Effective mass along ∇z from the ground state's density, in an orthorhombic lattice with space group P222₁

In the infinite continuum, H = −∇² + (∇²√ρ)/√ρ has ground state √ρ, where

ρ = 1 + 0.4 C₁ + 0.2 C₂ − 0.25 C₃ + 0.25 C₄
C₁ = cos x
C₂ = sin x cos z
C₃ = cos y
C₄ = sin y sin z

The coordinates are the phases of the reciprocal basis vectors, in which ∇² = ∂x² + 1.5∂y² + 0.5∂z². For small k along ∇z the lowest band is φ|k|². Bound φ = m/m*, which is also a mean-field condensate's superfluid fraction at this density.

Bounds are rounded outwards (lower ones down, upper ones up). Percentages come from the printed numbers.

For periodic u, the state √ρ exp(iκ(z + u)) has energy κ²J, where J = ⟨ρ|∇(z + u)|²⟩ is a mean over the cell. The best u is exact to order κ², so φ = min J/0.5. Subdividing the cell proves 0.24 ≤ ρ ≤ 1.76, so φ ≥ 0.24. By Cauchy–Schwarz, any conserved current also gives a lower bound. A uniform one gives φ ≥ 1/⟨1/ρ⟩ ≥ 0.83, and straight streamlines (Leggett) the mean of each line's harmonic mean, φ ≥ 0.97. At fixed z, ρ averages to 1, so no u(z) improves on φ ≤ 1.

Any u has a residual r = ∇·ρ∇(z + u), and correcting it would lower J by exactly ⟨r (−∇·ρ∇)⁻¹ r⟩. Replacing ρ there by its extremes puts the minimum between J − R/0.24 and J − R/1.76, where R = ⟨r (−∇²)⁻¹ r⟩. These eleven waves are needed, with −∇²f = tf:

wave | t | mean square
f₁ = sin x sin z | 1.5 | 1/4
f₂ = sin y cos z | 2 | 1/4
f₃ = sin 2z | 2 | 1/2
f₄ = sin x sin y | 2.5 | 1/4
f₅ = sin x cos y sin z | 3 | 1/8
f₆ = cos x sin y cos z | 3 | 1/8
f₇ = sin 2x sin z | 4.5 | 1/4
f₈ = sin x sin y cos 2z | 4.5 | 1/8
f₉ = cos 2x sin 2z | 6 | 1/4
f₁₀ = sin 2y cos z | 6.5 | 1/4
f₁₁ = cos 2y sin 2z | 8 | 1/4

∇z·∇C₁ = 0, ∇z·∇C₂ = −0.5 f₁, ∇z·∇C₃ = 0 and ∇z·∇C₄ = 0.5 f₂. So u = 0 has r = −0.1 f₁ + 0.125 f₂ and R = 0.1²×(1/4)/1.5 + 0.125²×(1/4)/2 ≈ 0.003620, giving 0.9698 ≤ φ ≤ 0.9959, which gains nothing from below. Next vary u in f₁ and f₂.

−∇·(C₁∇f₁) = (5/4) f₇
−∇·(C₂∇f₁) = (1/4) f₃ − (3/4) f₉
−∇·(C₃∇f₁) = (3/2) f₅
−∇·(C₄∇f₁) = (1/2) f₄ − f₈
−∇·(C₁∇f₂) = 2 f₆
−∇·(C₂∇f₂) = (3/4) f₄ + (5/4) f₈
−∇·(C₃∇f₂) = (7/4) f₁₀
−∇·(C₄∇f₂) = (1/4) f₃ − f₁₁

With coefficients c₁ and c₂, J = 0.5 + 0.05 c₁ − 0.0625 c₂ + 0.375 c₁² + 0.5 c₂². Near its minimum, u = −0.067 f₁ + 0.062 f₂ has J ≈ 0.49638 and
r = 0.0005 f₁ + 0.001 f₂ − 0.000525 f₃ − 0.000925 f₄ − 0.025125 f₅ − 0.0496 f₆ + 0.0335 f₇ − 0.03225 f₈ − 0.01005 f₉ + 0.027125 f₁₀ + 0.0155 f₁₁.
Then R ≈ 0.000260 (its largest parts being 39% from f₆, 24% from f₇ and 11% from f₈), so 0.9905 ≤ φ ≤ 0.9925. The best u has the symmetry of ∇z·∇ρ, and all such waves up to a cutoff give:

symmetrized waves in u | J/0.5 ≤ | φ ≥ | φ ≤ | width/(1 − φ) | time
3 with t ≤ 2 | 0.9928 | 0.9905 | 0.9925 | 25% | 1 ms
7 with t ≤ 3 | 0.9925 | 0.9912 | 0.9924 | 15% | 0.7 ms
17 with t ≤ 6 | 0.99226 | 0.99179 | 0.99220 | 5.2% | 0.9 ms
42 with t ≤ 10.5 | 0.992125 | 0.992077 | 0.992118 | 0.52% | 1 ms
94 with t ≤ 18 | 0.9921094 | 0.9921046 | 0.9921088 | 0.053% | 2 ms
207 with t ≤ 31 | 0.99210781 | 0.99210751 | 0.99210777 | 0.0033% | 6 ms
457 with t ≤ 52.5 | 0.99210771 | 0.99210769 | 0.99210770 | 0.00013% | 25 ms

So 1.00795508 ≤ m*/m ≤ 1.00795510. Second order in ρ − 1 gives 1 − 0.003620/0.5, which is provably too high, by about 8.3% of 1 − φ. Along ∇x, φ lies in [0.90641, 0.90642], so that direction is heavier. Along ∇y, φ lies in [0.95268, 0.95269], so that direction is heavier.

Changing the modulation gives:

ρ | second order | certified φ
1 + 0.2 C₁ + 0.1 C₂ − 0.125 C₃ + 0.125 C₄ | 0.99819 | [0.99815, 0.99816]
1 + 0.2 C₂ − 0.25 C₃ + 0.25 C₄ | 0.99276 | [0.99255, 0.99256]
1 + 0.4 C₁ − 0.25 C₃ + 0.25 C₄ | 0.99609 | [0.99573, 0.99574]
1 + 0.4 C₁ + 0.2 C₂ + 0.25 C₄ | 0.99276 | [0.99228, 0.99229]
1 + 0.4 C₁ + 0.2 C₂ − 0.25 C₃ | 0.99667 | [0.99644, 0.99645]